³⁵S in the d5/2–s1/2–d3/2 shell model with pairing and quadrupole forces

³⁵S is modelled as eight protons and eleven neutrons outside an inert ¹⁶O core, in the finite basis of the orbits 0d5/2, 1s1/2 and 0d3/2 at ε = 0, 0.9 and 5.1 MeV. They interact only through isovector pairing of time-reversed states, with G = 0.8 MeV (so that a J = 0 pair in one orbit gains (j + ½)G), and the force −0.2 MeV·(r₁r₂/b²)² P₂(cos θ₁₂) between distinct nucleons, for oscillator orbitals of length b. Bound the ground-state energy E, the lowest of 822 levels.

After allowing for any numerical error, bounds are rounded outwards (lower ones down, upper ones up). Gaps come from the printed numbers.

Diagonal elements of the interaction V, in MeV:
d5/2–d5/2, J = 0…5: −2.96, −0.37, −0.06, 0.23, 0.28, −0.20
d5/2–s1/2, J = 2, 3: 0.08, −0.40 (T = 0) and −0.08, 0.40 (T = 1)
d5/2–d3/2, J = 1…4: −0.43, 0.15, 0.22, −0.20 (T = 0) and −0.35, −0.04, 0.40, −0.08 (T = 1)
s1/2–s1/2, J = 0, 1: −0.80, 0
s1/2–d3/2, J = 1, 2: −0.40, −0.08 (T = 0) and 0.40, 0.08 (T = 1)
d3/2–d3/2, J = 0…3: −2.09, −0.10, 0.29, −0.10
Between J = 0 pairs in d5/2, s1/2, d3/2, V ≈ [−2.96, −2.08, −2.13; −2.08, −0.80, −1.70; −2.13, −1.70, −2.09].

Average over all determinants of protons (d5/2)⁶ (s1/2)², neutrons (d5/2)⁶ (s1/2)² (d3/2)³. Pair counts times means of the unrounded V, isospin 0 then 1, are 21·(−0.080) + 45·(−0.048) for d5/2–d5/2, 12·(−0.200) + 36·0.200 for d5/2–s1/2, 9·(−0.035) + 27·0.035 for d5/2–d3/2, 3·0 + 3·(−0.800) for s1/2–s1/2, 3·(−0.200) + 9·0.200 for s1/2–d3/2 and 3·(−0.103) for d3/2–d3/2. With Σε = 18.9, this centroid gives E ≤ 18.99.

H is the sum over 171 pairs of V + (ε₁ + ε₂)/18, whose lowest eigenvalues, with their (J, T), are at least −5.878 (0, 1), −1.144 (1, 0), −0.857 (3, 0) and −0.769 (2, 1). So E ≥ 171·(−5.878) ≥ −1005.14. By Sasaki's bound one pair state holds at most (19 − 1)/2 = 9 pairs, so filling the multiplets gives E ≥ 27·(−5.878) + 27·(−1.144) + 63·(−0.857) + 54·(−0.769) ≥ −285.12.

Minimizing ⟨H⟩ over two-body density matrices that obey necessary conditions gives a lower bound. Coupled to good angular momentum, the matrix has 63 entries, with ⟨T²⟩ ≥ 15/4. D, Q and G require ⟨O†O⟩ ≥ 0 for O = aa, a†a† and a†a, and T1 and T2 require ⟨O†O + OO†⟩ ≥ 0 for a†a†a† and a†a†a, in blocks labelled by the rank and isospin of O. Where a row's optimum clearly violates a block not yet imposed, one is named. The last row gives up isospin averaging, to fix exactly Z = 8 valence protons.
conditions | blocks, largest size | E ≥ | gap | violated eigenvalue | time
D | 10, 5 | −1005.00 | 16836% | G(1, 0): −17 | 30 ms
DQ | 20, 5 | −27.46 | 732% | G(1, 0): −0.96 | 60 ms
DG | 22, 8 | 9.60 | 121% | Q(1, 0): −0.24 | 90 ms
DQG | 32, 8 | 13.67 | 54% | T2(1/2, 1/2): −0.045 | 0.1 s
+T1 | 45, 22 | 13.67 | 54% | T2(1/2, 1/2): −0.045 | 0.3 s
+T2 | 60, 66 | 14.53 | 40% | – | 1 s
+sharp Z | 64, 130 | 16.47 | 8.2% | – | 21 s
From above, Hartree–Fock (0.2 s) gives 18.97 and diagonalization (822 states, 0.2 s) gives 16.97. So 16.47 ≤ E ≤ 16.97 MeV, with the lower bound from the +sharp Z row, whose own certificate isn't printed. Gaps to that upper bound are shares of 6.07 MeV, the depth of V's lowest eigenvalue.

In the trial state, the DQG certificate's squares make up its gap of 3.30 MeV (G 74%, Q 26%). Of its 12 G blocks, these matter most. Listed, from unrounded values, are the lowest eigenvalue at the DQ optimum, the MeV lost if the block is dropped, its squares' value in the trial state, and the main transitions in its leading square.
block | eigenvalue | loss | value | transitions
(1, 0) | −0.96 | 4.2 | 0.89 | 66% d5/2→d5/2, 18% s1/2→s1/2, 14% d3/2→d5/2
(3, 0) | −0.96 | 2.1 | 1.28 | 90% d3/2→d3/2, 8% d3/2→d5/2
(2, 0) | −0.80 | 0.64 | 0.18 | 52% d3/2→d5/2, 30% s1/2→d5/2, 14% d5/2→s1/2
(4, 0) | −0.59 | 0.13 | 0.09 | 93% d3/2→d5/2, 7% d5/2→d3/2
(5, 0) | −0.39 | 0.052 | 0.02 | 100% d5/2→d5/2

The orbits' occupations (uncertified), and the number of pairs in the fullest J = 0 isotriplet, with I the total spin:
optimum | d5/2 | s1/2 | d3/2 | pairs | ⟨I²⟩
DQ | 10.46 | 3.10 | 5.44 | 11.56 | −71.3
DQG | 11.43 | 3.47 | 4.10 | 3.52 | 0.0
+T1 | 11.43 | 3.47 | 4.10 | 3.52 | 0.0
+T2 | 11.50 | 3.61 | 3.88 | 3.37 | 0.1
Hartree–Fock | 12.00 | 4.00 | 3.01 | 3.00 | 3.8
diagonalization | 11.65 | 3.70 | 3.65 | 3.18 | 3.8
The +T2 optimum is still no state, as an odd number of nucleons has ⟨I²⟩ ≥ 3/4.

With ⟨H⟩ ≤ 16.97 added, the last rung proves that the lowest state has, on average, 10.99 to 11.88 nucleons in d5/2, 3.14 to 3.93 in s1/2 and 3.31 to 4.54 in d3/2. So d5/2 holds at least 0.12 fewer than the 12 of simple filling.